Temple and Schur bounds for Ni₃Mn₂ as an open chain of 5

Sites 1, 5 are Mn²⁺ (s = 5/2); sites 2, 3, 4 are Ni²⁺ (s = 1). H = Σ J Sᵢ·Sⱼ over 4 bonds (model values, cm⁻¹):
J = 4 on 1–2, 2–3, 3–4, 4–5
Bound E(S), the lowest energy of total spin S, and find the ground state's spin.

Bounds are rounded outwards (lower ones down, upper ones up), and the squared elements w and the terms of Schur's sum are rounded up. Errors and differences come from the printed numbers.

With S(…) summing spins, H is H₀ = 4 S(1,3)·S₂ + 4 S₄·S₅ plus V = 4 S₃·S₄. If S(1,3), S(1,2,3) and S(4,5) have spins a, b and c, H₀ has Kambe's levels ε = −2 a(a+1) + 2 b(b+1) + 2 c(c+1) − 25.5. Also 4 S₃·S₄ ≥ −4×1×(1 + 1) = −8.

By Weyl, a sector's nth level is at least its nth ε − 8; ρ is this bound for n = 2. Its first Kambe state has ⟨H⟩ = η ≥ E, where each bond of V adds J × projection factors × the dot product of the groups it joins. V's squared elements w to other states follow from 6j symbols, and only nonzero ones are listed. Temple gives E ≥ η − Σw/(ρ − η) if η < ρ. The Schur complement gives E ≥ L if L < ρ and Σ w/(ε − 8 − L) ≤ η − L.

S = 4, 23 multiplets: (a, b, c) = (7/2, 5/2, 3/2) at ε = −32, (7/2, 5/2, 5/2) at −22, (5/2, 3/2, 5/2) at −18, (5/2, 5/2, 3/2) at −18, …
  η = −32 + 4×(18/49)×(−2/5)×(15/4) = −1676/49, between −34.2041 and −34.204, and ρ = −30.
  To (7/2, 5/2, 5/2) at −22: w = 4²×216/343 < 10.076
  To (5/2, 3/2, 5/2) at −18: w = 4²×16/27 < 9.4815
  To (5/2, 5/2, 3/2) at −18: w = 4²×48/2401 < 0.31987
  To (7/2, 7/2, 3/2) at −18: w = 4²×324/12005 < 0.43183
  To (5/2, 5/2, 5/2) at −8: w = 4²×128/3087 < 0.66343
  To (7/2, 7/2, 5/2) at −8: w = 4²×33/1715 < 0.30788
  To (5/2, 7/2, 3/2) at −4: w = 4²×1/2401 < 0.0066639
  To (5/2, 7/2, 5/2) at 6: w = 4²×11/37044 < 0.0047512
  Temple: E ≥ −34.2041 − 21.2919251/4.204 ≥ −39.27.
  Schur: L = −36.71 works, as 10.076/6.71 + 9.4815/10.71 + 0.31987/10.71 + 0.43183/10.71 + 0.66343/20.71 + 0.30788/20.71 + 0.0066639/24.71 + 0.0047512/34.71 ≤ 1.5017 + 0.8853 + 0.0299 + 0.0404 + 0.0321 + 0.0149 + 0.0003 + 0.0002 = 2.5048 ≤ 2.5059.

S = 3, 26 multiplets: (a, b, c) = (7/2, 5/2, 3/2) at ε = −32, (5/2, 3/2, 3/2) at −28, (7/2, 5/2, 5/2) at −22, (3/2, 3/2, 3/2) at −18, …
  η = −32 + 4×(18/49)×(−2/5)×(−1/4) = −7804/245, between −31.854 and −31.853, and ρ = −36.
  To (5/2, 3/2, 3/2) at −28: w = 4²×128/525 < 3.901
  To (7/2, 5/2, 5/2) at −22: w = 4²×5832/8575 < 10.89
  To (5/2, 3/2, 5/2) at −18: w = 4²×16/75 < 3.414
  To (5/2, 5/2, 3/2) at −18: w = 4²×16/180075 < 0.001422
  To (7/2, 7/2, 3/2) at −18: w = 4²×324/12005 < 0.4319
  To (5/2, 5/2, 5/2) at −8: w = 4²×384/8575 < 0.7166
  To (7/2, 7/2, 5/2) at −8: w = 4²×81/1715 < 0.7557
  To (5/2, 7/2, 3/2) at −4: w = 4²×1/2401 < 0.006664
  To (5/2, 7/2, 5/2) at 6: w = 4²×1/1372 < 0.01167
  Temple fails, as η ≥ ρ.
  Schur: L = −37.16 works, as 3.901/1.16 + 10.89/7.16 + 3.414/11.16 + 0.001422/11.16 + 0.4319/11.16 + 0.7166/21.16 + 0.7557/21.16 + 0.006664/25.16 + 0.01167/35.16 ≤ 3.363 + 1.521 + 0.306 + 0.001 + 0.039 + 0.034 + 0.036 + 0.001 + 0.001 = 5.302 ≤ 5.306.

S = 2, 25 multiplets: (a, b, c) = (7/2, 5/2, 3/2) at ε = −32, (5/2, 3/2, 3/2) at −28, (3/2, 1/2, 3/2) at −24, (7/2, 5/2, 5/2) at −22, …
  η = −32 + 4×(18/49)×(−2/5)×(−13/4) = −7372/245, between −30.09 and −30.089, and ρ = −36.
  To (5/2, 3/2, 3/2) at −28: w = 4²×16/75 < 3.414
  To (7/2, 5/2, 5/2) at −22: w = 4²×3888/8575 < 7.255
  To (5/2, 3/2, 5/2) at −18: w = 4²×4/75 < 0.8534
  To (5/2, 5/2, 3/2) at −18: w = 4²×2704/180075 < 0.2403
  To (7/2, 7/2, 3/2) at −18: w = 4²×864/60025 < 0.2304
  To (5/2, 5/2, 5/2) at −8: w = 4²×256/8575 < 0.4777
  To (7/2, 7/2, 5/2) at −8: w = 4²×648/8575 < 1.21
  To (5/2, 7/2, 3/2) at −4: w = 4²×8/36015 < 0.003555
  To (5/2, 7/2, 5/2) at 6: w = 4²×2/1715 < 0.01866
  Temple fails, as η ≥ ρ.
  Schur: L = −36.65 works, as 3.414/0.65 + 7.255/6.65 + 0.8534/10.65 + 0.2403/10.65 + 0.2304/10.65 + 0.4777/20.65 + 1.21/20.65 + 0.003555/24.65 + 0.01866/34.65 ≤ 5.253 + 1.091 + 0.081 + 0.023 + 0.022 + 0.024 + 0.059 + 0.001 + 0.001 = 6.555 ≤ 6.56.

S = 1, 19 multiplets: (a, b, c) = (7/2, 5/2, 3/2) at ε = −32, (5/2, 3/2, 3/2) at −28, (3/2, 1/2, 3/2) at −24, (7/2, 5/2, 5/2) at −22, …
  η = −32 + 4×(18/49)×(−2/5)×(−21/4) = −1012/35, between −28.915 and −28.914, and ρ = −36.
  To (5/2, 3/2, 3/2) at −28: w = 4²×16/175 < 1.463
  To (7/2, 5/2, 5/2) at −22: w = 4²×216/1225 < 2.822
  To (5/2, 3/2, 5/2) at −18: w = 4²×4/675 < 0.09482
  To (5/2, 5/2, 3/2) at −18: w = 4²×48/1225 < 0.627
  To (5/2, 5/2, 5/2) at −8: w = 4²×128/11025 < 0.1858
  To (7/2, 7/2, 5/2) at −8: w = 4²×24/245 < 1.568
  To (5/2, 7/2, 5/2) at 6: w = 4²×2/1323 < 0.02419
  Temple fails, as η ≥ ρ.
  Schur: L = −36.22 works, as 1.463/0.22 + 2.822/6.22 + 0.09482/10.22 + 0.627/10.22 + 0.1858/20.22 + 1.568/20.22 + 0.02419/34.22 ≤ 6.65 + 0.454 + 0.01 + 0.062 + 0.01 + 0.078 + 0.001 = 7.265 ≤ 7.305.

Diagonalization certifies −35.63938 ≤ E(4) ≤ −35.63937. Errors from that upper end, relative to η − E ≈ −34.204 + 35.63937 = 1.43537, with Schur and Ritz keeping the lowest Kambe states exactly:
  Weyl: ≥ −40 (304%)
  Temple: ≥ −39.27 (253%)
  1 state: ≥ −36.71 (75%), ≤ −34.204 (100%)
  2 states: ≥ −36.13 (34%), ≤ −34.96 (47%)
  5 states: ≥ −35.655 (1.1%), ≤ −35.572 (4.7%)
  10 states: ≥ −35.6434 (0.28%), ≤ −35.614 (1.8%)
  19 states: ≥ −35.63939 (<0.01%), ≤ −35.63927 (<0.01%)
Second-order perturbation theory, −34.204 − 10.076/10 − 9.4815/14 − 0.31987/14 − 0.43183/14 − 0.66343/24 − 0.30788/24 − 0.0066639/28 − 0.0047512/38 ≈ −35.98, is too low by 24% of η − E.

For other spins Weyl gives E(0) ≥ −36 from (5/2, 3/2, 3/2), E(5) ≥ −30 from (7/2, 5/2, 5/2), E(6) ≥ −16 from (7/2, 5/2, 7/2), and no less for the rest. Schur improves that to E(0) ≥ −32.69. That leaves S = 1, 2, 3 and 4 open. With every sector diagonalized, E(4) ≤ −35.63937 and any other spin has E ≥ −34.331, so 4 is lowest, by at least 1.30837 cm⁻¹.